Testing second-order perturbation theory for a particle on the 3-sphere

(a) A particle on the unit 3-sphere has H = −∇² + V with V = −cos θ + 3 cos²θ (ħ²/2m = 1), where θ is the angle from a pole. E₀ is its lowest energy. Let C be the energy through second order in P = V. First order is too high and the second-order term is negative, which suggests E₀ ≥ C. Prove or refute this.
(b) As in (a), with V = −6 cos θ + 3 cos²θ.

Bounds are rounded outwards (lower ones down, upper ones up), and in the proof C is rounded towards E₀. Gaps and percentages come from the rounded numbers as printed.

(a) The ground state has no node, so work among functions of θ alone. Here ∇²ψ = ψ″ + 2ψ′ cot θ, with weight sin²θ. With c = cos θ ∈ [−1, 1], V = 3c² − c.

Without P = 3c² − c the state is φ = 1, at energy 0. Averaging over the normalized measure, ⟨cⁿ⁺²⟩/⟨cⁿ⟩ = (n + 1)/(n + 4) and odd moments vanish, so ⟨c²⟩ = 1/4 and ⟨c⁴⟩ = 1/8. Then the first order is ⟨3c² − c⟩ = 3/4. The correction gφ solves −∇²g = −3c² + c + 3/4, and matching powers gives g = c/3 − 3c²/8. The second order is
  ⟨g(P − 3/4)⟩ = ⟨−9c⁴/8 + 11c³/8 − 5c²/96 − c/4⟩ = −9/64 − 5/384 = −59/384
so C = 3/4 − 59/384 = 229/384 < 0.5964.

For real W(θ), integrating ‖ψ′ + Wψ‖² by parts gives H = A†A + U, with A = d/dθ + W and U = V + div W − W², where div W = W′ + 2W cot θ. As A†A ≥ 0, E₀ ≥ inf U, and a number lies under U if the difference can be written with no negative term. With W = (bc + a) sin θ, U = b²c⁴ + 2abc³ + (a² − b² + 4b + 3)c² + (−2ab + 3a − 1)c − a² − b, and inf U is largest near a = 0.242 and b = −0.674. For W = (49/200 − 17c/25) sin θ,
  div W = −68c²/25 + 147c/200 + 17/25 and W² = −289c⁴/625 + 833c³/2500 + 3219c²/8000 − 833c/2500 + 2401/40000
  U = 289c⁴/625 − 833c³/2500 − 979c²/8000 + 341c/5000 + 24799/40000
  U − 3/5 = (c − 2/3)²[(289/625)(c + 125/408)² + 109/90000] + (19/3600)(c + 1/6)² ≥ 0
so E₀ ≥ 3/5 = 0.6. That exceeds C, so the claim is true here.

Upper bound. The mean energy of any trial state is at least E₀. Take ψ = 1 + c/4, so that ψ′ = −(1/4) sin θ. Averaging over the normalized measure, ⟨cⁿ⁺²⟩/⟨cⁿ⟩ = (n + 1)/(n + 4) and odd moments vanish, so ⟨c²⟩ = 1/4 and ⟨c⁴⟩ = 1/8. Then
  norm = ⟨c²/16 + c/2 + 1⟩ = 1/64 + 1 = 65/64
  kinetic = ⟨−c²/16 + 1/16⟩ = −1/64 + 1/16 = 3/64
  potential = ⟨3c⁴/16 + 23c³/16 + 5c²/2 − c⟩ = 3/128 + 5/8 = 83/128
and E₀ ≤ (3/64 + 83/128)/(65/64) = 89/130 < 0.6847.

A more flexible state does better. Take ψ = 1 + c/5 − 3c²/10, so that ψ′ = (3c/5 − 1/5) sin θ. With ⟨c⁶⟩ = 5/64 as well,
  norm = ⟨9c⁴/100 − 3c³/25 − 14c²/25 + 2c/5 + 1⟩ = 9/800 − 7/50 + 1 = 697/800
  kinetic = ⟨−9c⁴/25 + 6c³/25 + 8c²/25 − 6c/25 + 1/25⟩ = −9/200 + 2/25 + 1/25 = 3/40
  potential = ⟨27c⁶/100 − 9c⁵/20 − 39c⁴/25 + 44c³/25 + 13c²/5 − c⟩ = 27/1280 − 39/200 + 13/20 = 3047/6400
and E₀ ≤ (3/40 + 3047/6400)/(697/800) = 3527/5576 < 0.6326.

So 0.6000 ≤ E₀ ≤ 0.6326, a gap of 4.6% of the zero-point energy (0.714). Numerically (uncertified) E₀ ≈ 0.63086. On the same scale the lower bound misses it by 4.3%, and the upper bounds 0.6847 and 0.6326 by 7.5% and 0.24%. C ≈ 0.59635 lies below the numerical E₀ by 4.8% of that scale.

(b) With c = cos θ ∈ [−1, 1], V = 3c² − 6c.

Without P = 3c² − 6c the state is φ = 1, at energy 0. Averaging over the normalized measure, ⟨cⁿ⁺²⟩/⟨cⁿ⟩ = (n + 1)/(n + 4) and odd moments vanish, so ⟨c²⟩ = 1/4 and ⟨c⁴⟩ = 1/8. Then the first order is ⟨3c² − 6c⟩ = 3/4. The correction gφ solves −∇²g = −3c² + 6c + 3/4, and matching powers gives g = 2c − 3c²/8. The second order is
  ⟨g(P − 3/4)⟩ = ⟨−9c⁴/8 + 33c³/4 − 375c²/32 − 3c/2⟩ = −9/64 − 375/128 = −393/128
so C = 3/4 − 393/128 = −297/128 < −2.3203.

With W = a sin θ, U = (a² + 3)c² + (3a − 6)c − a², and inf U is largest near a = 0.863. For W = sin θ,
  div W = 3c and W² = 1 − c²
  U = 4c² − 3c − 1
  U + 8/5 = 4c² − 3c + 3/5 = 4(c − 3/8)² + 3/80 ≥ 0
so E₀ ≥ −8/5 = −1.6. That exceeds C, so the claim is true here.

Upper bound. Take ψ = 1 + c, so that ψ′ = −sin θ. Averaging over the normalized measure, ⟨cⁿ⁺²⟩/⟨cⁿ⟩ = (n + 1)/(n + 4) and odd moments vanish, so ⟨c²⟩ = 1/4 and ⟨c⁴⟩ = 1/8. Then
  norm = ⟨c² + 2c + 1⟩ = 1/4 + 1 = 5/4
  kinetic = ⟨−c² + 1⟩ = −1/4 + 1 = 3/4
  potential = ⟨3c⁴ − 9c² − 6c⟩ = 3/8 − 9/4 = −15/8
and E₀ ≤ (3/4 − 15/8)/(5/4) = −9/10 = −0.9.

A more flexible state does better. Take ψ = 1 + 7c/5 + 3c²/5, so that ψ′ = (−6c/5 − 7/5) sin θ. With ⟨c⁶⟩ = 5/64 as well,
  norm = ⟨9c⁴/25 + 42c³/25 + 79c²/25 + 14c/5 + 1⟩ = 9/200 + 79/100 + 1 = 367/200
  kinetic = ⟨−36c⁴/25 − 84c³/25 − 13c²/25 + 84c/25 + 49/25⟩ = −9/50 − 13/100 + 49/25 = 33/20
  potential = ⟨27c⁶/25 + 72c⁵/25 − 3c⁴/5 − 264c³/25 − 69c²/5 − 6c⟩ = 27/320 − 3/40 − 69/20 = −1101/320
and E₀ ≤ (33/20 − 1101/320)/(367/200) = −2865/2936 < −0.9758.

So −1.6000 ≤ E₀ ≤ −0.9758, a gap of 31% of the zero-point energy (2.02). Numerically (uncertified) E₀ ≈ −0.98303. On the same scale the lower bound misses it by 31%, and the upper bounds −0.9000 and −0.9758 by 4.1% and 0.36%. C ≈ −2.32031 lies below the numerical E₀ by 66% of that scale.